Where Temple's bound loses for ¹A₁g, ³A₁g and ³Eu in LiH₄⁵⁺ (centred square, R = 2.5 bohr)

Two electrons move in the continuum around fixed nuclei: H(1), H(2), H(3) and H(4) go round a square, at a distance R from Li at its centre, where R = 2.5. In atomic units Ĥ = h₁ + h₂ + 1/r₁₂, with h = −∇²/2 − 3/r_Li − 1/r_H(1) − 1/r_H(2) − 1/r_H(3) − 1/r_H(4). Energies omit the nuclear repulsion, 4·3/2.5 + 4·1/3.536 + 2·1/5 ≈ 6.331. The point group is D4h, with Li at (0, 0, 0) and H(1) at (2.50, 0, 0) and the others placed by symmetry. In each of the sectors ¹A₁g (totally symmetric), ³A₁g and ³Eu (transforming like x), the levels are E₀ ≤ E₁ ≤ …, with each multiplet counted once. How is a trial function's residual spread over kinetic energy, and what does weighting it gain?

Bounds are rounded outwards (lower ones and ρ down, upper ones up), and gaps and percentages come from the printed numbers. Gaps, w and w·m are rounded up, and shares of ‖r‖² down.

Certified lower bounds on the levels of h include −6.102 (1a₁g), −2.816 (1eu), −2.770 (2a₁g), −1.953 (2eu), −1.931 (3a₁g), −1.606 (4a₁g) and −1.531 (3eu). Their sums bound the levels of Ĥ, as the repulsion is positive. Bazley's projection, 1/r₁₂ ≥ (Q r₁₂ Q)⁻¹ with Q spanned by the pairs of 37 orbitals, restores part of it:

sector | some low configurations without repulsion | Bazley's E₀ ≥ | Bazley's E₁ ≥
¹A₁g | (1a₁g)² −12.204, 1a₁g 2a₁g −8.872, 1a₁g 3a₁g −8.033 | −10.629 | −8.280
³A₁g | 1a₁g 2a₁g −8.872, 1a₁g 3a₁g −8.033, 1a₁g 4a₁g −7.708 | −8.343 | −7.573
³Eu | 1a₁g 1eu −8.918, 1a₁g 2eu −8.055, 1a₁g 3eu −7.633 | −8.326 | −7.556

For a normalized ψ of K symmetrized correlated Gaussians, λ = ⟨Ĥ⟩ is an upper bound and r = (Ĥ − λ)ψ is the residual. If λ < ρ ≤ E₁, then (Ĥ − E₀)(Ĥ − ρ) ≥ 0, which gives Temple's E₀ ≥ λ − ‖r‖²/(ρ − λ). Even with half its kinetic energy, h is certified to stay above −12.8. So with T the electrons' kinetic energy and any s > 0, Ĥ + c ≥ (T + s)/2 for c = 25.6 + s/2. Dividing the product by Ĥ + c discounts the residual's short wavelengths, and gives the weighted bound E₀ ≥ λ − μ(ρ + c)/(ρ − λ) for a certified μ ≥ 2⟨r|(T + s)⁻¹|r⟩. Both norms are rounded up far enough to cover the rounding of λ.

Both norms come from m(t) = ⟨r|exp(−tT)|r⟩, in which kinetic energies above about 1/t are damped: ‖r‖² = m(0), and μ must be at least 2∫exp(−st)m(t)dt over t > 0. That integrand is convex, so trapezoids overestimate it, and any μ ≥ Σ w·m will do. The weight w is exp(−st) times the lengths of the intervals beside t, with 2/s for the unbounded one. Each sector's first table has m for several bases, and that sum for the largest, all rounded up. Its second compares some smaller bases' gaps with their error, estimated by the height δ of their λ above the best one.

¹A₁g has ρ = −8.28, s = 5 and c = 28.1:

t | m, K = 8 | m, K = 32 | m, K = 128 | w | w·m
0 | 12.2 | 1.92 | 0.303 | 2.00×10⁻⁷ | 6.06×10⁻⁸
2×10⁻⁷ | not computed | not computed | 0.0370 | 1.00×10⁻⁶ | 3.70×10⁻⁸
1×10⁻⁶ | not computed | not computed | 0.00511 | 4.80×10⁻⁶ | 2.46×10⁻⁸
5×10⁻⁶ | not computed | 0.393 | 0.000863 | 1.90×10⁻⁵ | 1.64×10⁻⁸
2×10⁻⁵ | not computed | 0.130 | 0.000280 | 9.50×10⁻⁵ | 2.66×10⁻⁸
0.0001 | 4.38 | 0.0436 | 8.37×10⁻⁵ | 0.000480 | 4.02×10⁻⁸
0.0005 | 1.26 | 0.0105 | 2.65×10⁻⁵ | 0.00190 | 5.04×10⁻⁸
0.002 | 0.381 | 0.00253 | 8.72×10⁻⁶ | 0.00941 | 8.21×10⁻⁸
0.01 | 0.0801 | 0.000528 | 1.74×10⁻⁶ | 0.0457 | 7.96×10⁻⁸
0.05 | 0.0115 | 9.47×10⁻⁵ | 2.45×10⁻⁷ | 0.148 | 3.63×10⁻⁸
0.2 | 0.00206 | 1.61×10⁻⁵ | 3.58×10⁻⁸ | 0.203 | 7.27×10⁻⁹

The sum is at most 4.62×10⁻⁷. With μ = 4.62×10⁻⁷ and λ = −10.48098886 the gap is 4.62×10⁻⁷·19.82/2.20098886 ≤ 0.00000417, against Temple's 0.303/2.20098886 ≤ 0.138. So E₀ ∈ [−10.48099303, −10.48098886].

K | λ | δ | ‖r‖² | μ | Temple gap/δ | weighted gap/δ
1 | −9.708 | 0.773 | 40.4 | 1.35 | 37 | 24
2 | −10.289 | 0.192 | 35.9 | 0.395 | 93 | 20
4 | −10.435 | 0.0460 | 23.0 | 0.106 | 232 | 21

³A₁g has ρ = −7.573, s = 10 and c = 30.6:

t | m, K = 8 | m, K = 32 | m, K = 128 | w | w·m
0 | 8.01 | 2.10 | 0.343 | 1.00×10⁻⁶ | 3.43×10⁻⁷
1×10⁻⁶ | not computed | not computed | 0.0295 | 5.00×10⁻⁶ | 1.48×10⁻⁷
5×10⁻⁶ | not computed | not computed | 0.00913 | 1.90×10⁻⁵ | 1.74×10⁻⁷
2×10⁻⁵ | not computed | 0.284 | 0.00241 | 9.50×10⁻⁵ | 2.29×10⁻⁷
0.0001 | 2.84 | 0.0670 | 0.000627 | 0.000480 | 3.01×10⁻⁷
0.0005 | 0.863 | 0.0234 | 0.000172 | 0.00190 | 3.27×10⁻⁷
0.002 | 0.373 | 0.00957 | 6.11×10⁻⁵ | 0.00932 | 5.70×10⁻⁷
0.01 | 0.141 | 0.00245 | 1.97×10⁻⁵ | 0.0435 | 8.57×10⁻⁷
0.05 | 0.0280 | 0.000422 | 3.85×10⁻⁶ | 0.116 | 4.47×10⁻⁷
0.2 | 0.00436 | 7.92×10⁻⁵ | 5.02×10⁻⁷ | 0.0474 | 2.38×10⁻⁸

The sum is at most 3.42×10⁻⁶. With μ = 3.42×10⁻⁶ and λ = −8.335373 the gap is 3.42×10⁻⁶·23.027/0.762373 ≤ 0.000104, against Temple's 0.343/0.762373 ≤ 0.450. So E₀ ∈ [−8.335477, −8.335373].

K | λ | δ | ‖r‖² | μ | Temple gap/δ | weighted gap/δ
1 | −7.622 | 0.713 | 26.1 | 0.947 | 747 | 624
2 | −8.168 | 0.167 | 24.8 | 0.271 | 250 | 63
4 | −8.289 | 0.0464 | 17.3 | 0.0763 | 521 | 53
8 | −8.323 | 0.0124 | 8.01 | 0.0169 | 861 | 42
16 | −8.3334 | 0.00197 | 5.08 | 0.00413 | 3391 | 63

³Eu has ρ = −7.556, s = 10 and c = 30.6:

t | m, K = 8 | m, K = 32 | m, K = 128 | w | w·m
0 | 10.4 | 2.13 | 0.383 | 1.00×10⁻⁶ | 3.83×10⁻⁷
1×10⁻⁶ | not computed | not computed | 0.0419 | 5.00×10⁻⁶ | 2.10×10⁻⁷
5×10⁻⁶ | not computed | not computed | 0.0122 | 1.90×10⁻⁵ | 2.32×10⁻⁷
2×10⁻⁵ | not computed | 0.398 | 0.00462 | 9.50×10⁻⁵ | 4.39×10⁻⁷
0.0001 | 5.20 | 0.145 | 0.00148 | 0.000480 | 7.11×10⁻⁷
0.0005 | 2.05 | 0.0511 | 0.000448 | 0.00190 | 8.52×10⁻⁷
0.002 | 0.600 | 0.0155 | 0.000169 | 0.00932 | 1.58×10⁻⁶
0.01 | 0.202 | 0.00385 | 4.72×10⁻⁵ | 0.0435 | 2.06×10⁻⁶
0.05 | 0.0445 | 0.000832 | 1.16×10⁻⁵ | 0.116 | 1.35×10⁻⁶
0.2 | 0.00755 | 0.000173 | 2.09×10⁻⁶ | 0.0474 | 9.91×10⁻⁸

The sum is at most 7.92×10⁻⁶. With μ = 7.92×10⁻⁶ and λ = −8.315331 the gap is 7.92×10⁻⁶·23.044/0.759331 ≤ 0.000241, against Temple's 0.383/0.759331 ≤ 0.505. So E₀ ∈ [−8.315572, −8.315331].

K | λ | δ | ‖r‖² | μ | Temple gap/δ | weighted gap/δ
1 | −7.572 | 0.743 | 23.2 | 0.914 | 1952 | 1772
2 | −8.121 | 0.194 | 23.1 | 0.281 | 211 | 59
4 | −8.246 | 0.0693 | 16.4 | 0.0845 | 343 | 41
8 | −8.298 | 0.0173 | 10.4 | 0.0274 | 810 | 49

At most 2.72 m(t) of ‖r‖² can lie at kinetic energies T < 1/t, so the rest lies higher. That share is shown for the largest basis, using a lower bound on its ‖r‖². The table also gives the factors by which the error and the two norms fall as K grows, and the enclosure's width relative to the ionization energy (the ion's ground energy, from a separate trial function, less this level's upper bound: −6.100 + 10.480 = 4.380 for ¹A₁g, −6.100 + 8.335 = 2.235 for ³A₁g, −6.100 + 8.315 = 2.215 for ³Eu).

sector | share of ‖r‖² | K | δ falls by | μ by | ‖r‖² by | width | seconds for the largest basis
¹A₁g | 1 − 2.72·0.00511/0.302 ≥ 95% at T > 1000000 | 1 → 4 | 17 | 13 | 1.8 | 0.000095% | 81
³A₁g | 1 − 2.72·0.0295/0.342 ≥ 76% at T > 1000000 | 4 → 16 | 24 | 18 | 3.4 | 0.0047% | 81
³Eu | 1 − 2.72·0.0419/0.382 ≥ 70% at T > 1000000 | 2 → 8 | 11 | 10 | 2.2 | 0.011% | 55